Lower bounds from smaller clusters, for a negative biexciton with hole mass 10 and electron masses 5, 5 and 1 in a plane

Five point charges move in a continuous plane, with H = Σ pᵢ²/2mᵢ + Σᵢ<ⱼ qᵢqⱼ/rᵢⱼ and ħ = 1. Particles 1 to 5 have charges +1, +1, −1, −1, −1 and masses 10, 10, 5, 5, 1. E is the bottom of the spectrum, at zero total momentum, with identical particles symmetric in space. Labels such as 13 name groups of particles. Bound E by splitting H.

Bounds are rounded outwards (lower ones down, upper ones up). Gaps, and percentages of them, come from the printed numbers.

If H is split into pieces, E is at least the sum of their ground energies. An attraction −g/r with kinetic energy νk²/2, where the momentum k is conjugate to the separation, has the ground energy −2g²/ν. An isolated pair has ν = 1/mᵢ + 1/mⱼ:
attracting pairs | g | ν | energy alone
13, 14, 23, 24 | 1 | 0.3 | −20/3
15, 25 | 1 | 1.1 | −20/11

Drop the repulsions (12, 34, 35, 45) and divide each particle's kinetic energy equally among its attractions. Rounded down, the pairs get ν₁₃ = ν₁₄ = ν₂₃ = ν₂₄ = 2/15; ν₁₅ = ν₂₅ = 8/15, so E ≥ −2[4 × 1/(2/15) + 2 × 1/(8/15)] = −67.500. Better, particle 1 gives 0.5 to 13 and 0.5 to 14; 2 gives 0.5 to 23 and 0.5 to 24; 3 gives 0.5 to 13 and 0.5 to 23; 4 gives 0.5 to 14 and 0.5 to 24; 5 gives 0.5 to 15 and 0.5 to 25. Then ν₁₃ = ν₁₄ = ν₂₃ = ν₂₄ = 0.15; ν₁₅ = ν₂₅ = 0.5, and E ≥ −2[4 × 1/0.15 + 2 × 1/0.5] ≥ −61.334.

At zero total momentum p₁ can be eliminated, and any combination Σcₙpₙ with cⱼ − cᵢ = 1 (and c₁ = 0) is conjugate to the separation of i and j. A semidefinite program picks
k₁₃ = 0.478p₂ + p₃ + 0.315p₄ + 0.336p₅, ν₁₃ = 0.212
k₁₄ = 0.478p₂ + 0.315p₃ + p₄ + 0.336p₅, ν₁₄ = 0.212
k₁₅ = 0.07p₂ + 0.049p₃ + 0.049p₄ + p₅, ν₁₅ = 0.557
k₂₃ = −0.478p₂ + 0.522p₃ − 0.162p₄ − 0.142p₅, ν₂₃ = 0.212
k₂₄ = −0.478p₂ − 0.162p₃ + 0.522p₄ − 0.142p₅, ν₂₄ = 0.212
k₂₅ = −0.07p₂ − 0.021p₃ − 0.021p₄ + 0.93p₅, ν₂₅ = 0.557
To three decimals, Σνk² is 0.199p₂² + 0.298p₃² + 0.298p₄² + 1.095p₅² + 0.199p₂·p₃ + 0.199p₂·p₄ + 0.199p₂·p₅ + 0.199p₃·p₄ + 0.198p₃·p₅ + 0.198p₄·p₅, and twice the kinetic energy is 0.2p₂² + 0.3p₃² + 0.3p₄² + 1.1p₅² + 0.2p₂·p₃ + 0.2p₂·p₄ + 0.2p₂·p₅ + 0.2p₃·p₄ + 0.2p₃·p₅ + 0.2p₄·p₅. Unrounded, the latter minus the former is positive semidefinite. So E ≥ −2[4 × 1/0.212 + 2 × 1/0.557] ≥ −44.918.

A triple can also keep part of a repulsion. Each takes a positive part of the kinetic form, which fixes its three ν (rounded here, with their shares of the isolated values; the rest of each is spent in triples that lack that pair). Its energy is at least inf (hφ)/φ for its Hamiltonian h and any φ > 0 (Barta). Here log φ is a polynomial of 255 terms in compactified distances, and Bernstein expansions verify the infimum. With optimized shares:
134 (and likewise 234): potential −0.37/r₁₃ − 0.37/r₁₄ + 0.5/r₃₄, with ν₁₃ = 0.09210 (31%), ν₁₄ = 0.09210 (31%), ν₃₄ = 0.01956 (4.9%). Its pair 13 alone would have −2.973, and the triple is above −3.0081.
135 (and likewise 145, 235, 245): potential −0.21/r₁₃ − 0.5/r₁₅ + 0.5/r₃₅, with ν₁₃ = 0.05545 (18%), ν₁₅ = 0.31323 (28%), ν₃₅ = 0.17260 (14%). Its pair 15 alone would have −1.596, and the triple is above −1.6133.
123 (and likewise 124): potential −0.42/r₁₃ − 0.42/r₂₃ + 0.5/r₁₂, with ν₁₃ = 0.1221 (41%), ν₂₃ = 0.1221 (41%), ν₁₂ = 0.0085 (4.3%). Its pair 13 alone would have −2.889, and the triple is above −3.2982.
No attraction goes to 125. So E ≥ −2 × 3.0081 − 4 × 1.6133 − 2 × 3.2982 ≥ −19.066.

From above, 300 correlated Gaussians give E ≤ −14.714, in ball arithmetic. Relative to that energy:
pieces | E ≥ | gap | seconds
pairs, equal shares | −67.500 | 359% | –
pairs, tuned shares | −61.334 | 317% | –
pairs, mixed momenta | −44.918 | 205% | 0.02
triples | −19.066 | 30% | 75
Thus −19.066 ≤ E ≤ −14.714, from the row for triples. Triples close 86% of the gap that pairs leave.

The rest is uncertified. The triples' own trial energies add up to −18.891, so up to about 4.0% of their gap comes from bounding them, and the rest from the splitting. With the repulsions dropped, the best triples would give about −42.3. In the Gaussian state the repulsion is 5.89 (12), 5.78 (34) and 0.0526 (35, 45), or 39% of the pairs' gap of 30.204. Each triple's mean in that state exceeds its bound. The last column is the loss, relative to |E|, of the best splitting without that triple and its copies.
triple | mean | excess, over all copies | loss without it
134 (×2) | −2.1860 | 1.6442 | 36%
135 (×4) | −1.2310 | 1.5292 | 29%
123 (×2) | −2.7094 | 1.1776 | 48%

The relaxations' optimal ⟨1/r⟩, beside the Gaussian state's:
pairs | coupling | pairs' optimum | triples' optimum | Gaussians
12 | +1 | dropped | 4.4 | 5.89
13, 14, 23, 24 | −1 | 18.9 | 10 | 10.3
15, 25 | −1 | 7.18 | 2.6 | 0.0264
34 | +1 | dropped | 3.5 | 5.78
35, 45 | +1 | dropped | 0.66 | 0.0263